Certifying the spin gap of a 12-site piece of the triangular lattice in the Hubbard model

The sites, with one orbital each, lie on a triangular grid:

 1   2   3   4
   5       6   7
         8   9  10  11
                  12

The 18 nearest-neighbour bonds are 1–2–3–4, 6–7, 8–9–10–11–12, 1–5, 2–5, 3–6, 4–6, 4–7, 6–8, 6–9, 7–9, 7–10 and 10–12. The Hamiltonian is H = −t Σ hᵢⱼ + Σ εᵢnᵢ + U Σ nᵢ↑nᵢ↓, where hᵢⱼ = Σσ (c†ᵢσ cⱼσ + h.c.) hops along a bond. Here t = 1 and U = 4, so energies are in units of t. The site energy εᵢ is −2 on site 7, and 0 elsewhere.

For 12 electrons in this finite lattice model, E(S) is the lowest energy with total spin S. Which spin lies lowest, and by how much?

Bounds are rounded outwards (lower ones down, upper ones up). Gaps and ratios come from the rounded numbers.

The one-electron levels are −4.129, −2.288, −1.940, −1.097, −1, 0.440, 1 (three times), 1.363, 1.692 and 1.959, so 12 free electrons close a shell below a gap of 0.560. The table has the first four of the seven possible spins.

S | multiplets | free electrons | E(S) ≤ (Lanczos vector)
0 | 226,512 | −20.03 | −10.566
1 | 382,239 | −19.47 | −10.211
2 | 196,625 | −17.47 | −9.404
3 | 44,044 | −15.37 | −8.433

The trial states suggest Δ = E(1) − E(0) ≈ 0.355, but a positive lower bound on Δ needs a lower bound on E(1) above −10.566. We minimize ⟨H⟩ over moments for which ⟨A†B⟩ is a positive semidefinite matrix, and verify the dual solution in interval arithmetic. The sector enters as ⟨A†Z⟩ = 0 for Z = Σnᵢ − 12 and the total Sᶻ − S and S⁺, which annihilate a multiplet's top state. Moments are averaged over the four permutations of the sites that preserve H. Rung 0 draws A and B from 1, cᵢσ, nᵢ, nᵢ↑nᵢ↓, cᵢ↑cᵢ↓ and the spins Sᵢ, and each later rung adds a family, all together with adjoints, spin-rotated images and i ↔ j.

rung | added | moments | seconds | E(0) ≥ | E(1) ≥ | Δ ≥ | Δ ≤
0 | – | 347 and 635 | 0.4 | −18.794 | −18.513 | −7.947 | 8.583
1 | nᵢ↓cᵢ↑ on the 12 sites | 486 and 913 | 0.6 | −12.371 | −11.913 | −1.347 | 2.160
2 | Sᶻᵢcⱼ↑ + S⁻ᵢcⱼ↓ on the 18 bonds | 1338 and 2724 | 8.4 | −11.057 | −10.835 | −0.269 | 0.846

No rung proves Δ > 0: the last leaves 0.624 between the bounds on E(1), which is 1.8 times the expected gap. The differences of each rung's two lower bounds, 0.458 and 0.222 from rung 1 on, are only estimates. At rung 1, a rotation-invariant mixture with only ⟨S²⟩ ≥ 2 has 486 moments and gives E(1) ≥ −12.371, a loss of 0.458. Keeping Sᶻ = 1 but dropping the condition on S⁺ gives −11.913, with no loss at these digits.

Some uncertified moments at rung 2, beside the symmetry-averaged trial states', are:

moment | S = 0, optimum | S = 0, trial | S = 1, optimum | S = 1, trial
⟨Sᶻ₁⟩ | 0.000 | 0.000 | 0.177 | 0.367
⟨Sᶻ₂⟩ | 0.000 | 0.000 | 0.045 | −0.127
⟨Sᶻ₃⟩ | 0.000 | 0.000 | 0.088 | 0.257
⟨Sᶻ₄⟩ | 0.000 | 0.000 | 0.053 | −0.022
⟨Sᶻ₆⟩ | 0.000 | 0.000 | 0.027 | −0.010
⟨Sᶻ₇⟩ | 0.000 | 0.000 | 0.032 | 0.011
⟨Sᶻ₈⟩ | 0.000 | 0.000 | 0.046 | 0.028
⟨Sᶻ₉⟩ | 0.000 | 0.000 | 0.044 | 0.011
⟨h₁₂⟩ | 0.598 | 0.446 | 0.717 | 0.944
⟨h₁₅⟩ | 1.141 | 1.369 | 0.817 | 0.125
⟨h₂₃⟩ | 1.123 | 1.286 | 1.008 | 0.861
⟨h₃₄⟩ | 0.721 | 0.597 | 0.763 | 0.721
⟨h₃₆⟩ | 0.655 | 0.536 | 0.694 | 0.627
⟨h₄₆⟩ | 0.879 | 0.958 | 0.824 | 0.929
⟨h₄₇⟩ | 0.891 | 0.902 | 0.863 | 0.890
⟨h₆₇⟩ | 0.344 | 0.318 | 0.354 | 0.303
electrons per orbital at 0.440 | 1.373 | 1.620 | 1.139 | 1.051
electrons per orbital at 1.000 | 0.362 | 0.264 | 0.472 | 0.497
electrons per orbital at 1.363 | 0.207 | 0.188 | 0.226 | 0.166
electrons per orbital at 1.692 | 0.144 | 0.184 | 0.132 | 0.175

For other values of U the first rungs give these lower bounds on Δ.

U | E(0) ≤ | E(1) ≤ | difference | rung 1 | rung 2
−8 | −56.722 | −51.990 | 4.732 | 2.653 | 3.173
−2 | −27.200 | −26.319 | 0.881 | 0.348 | 0.520
1 | −17.066 | −16.619 | 0.447 | 0.254 | 0.371
2 | −14.508 | −14.108 | 0.400 | −0.284 | 0.148
8 | −6.555 | −6.340 | 0.215 | −2.063 | −0.514
16 | −4.292 | −4.234 | 0.058 | −1.501 | −0.283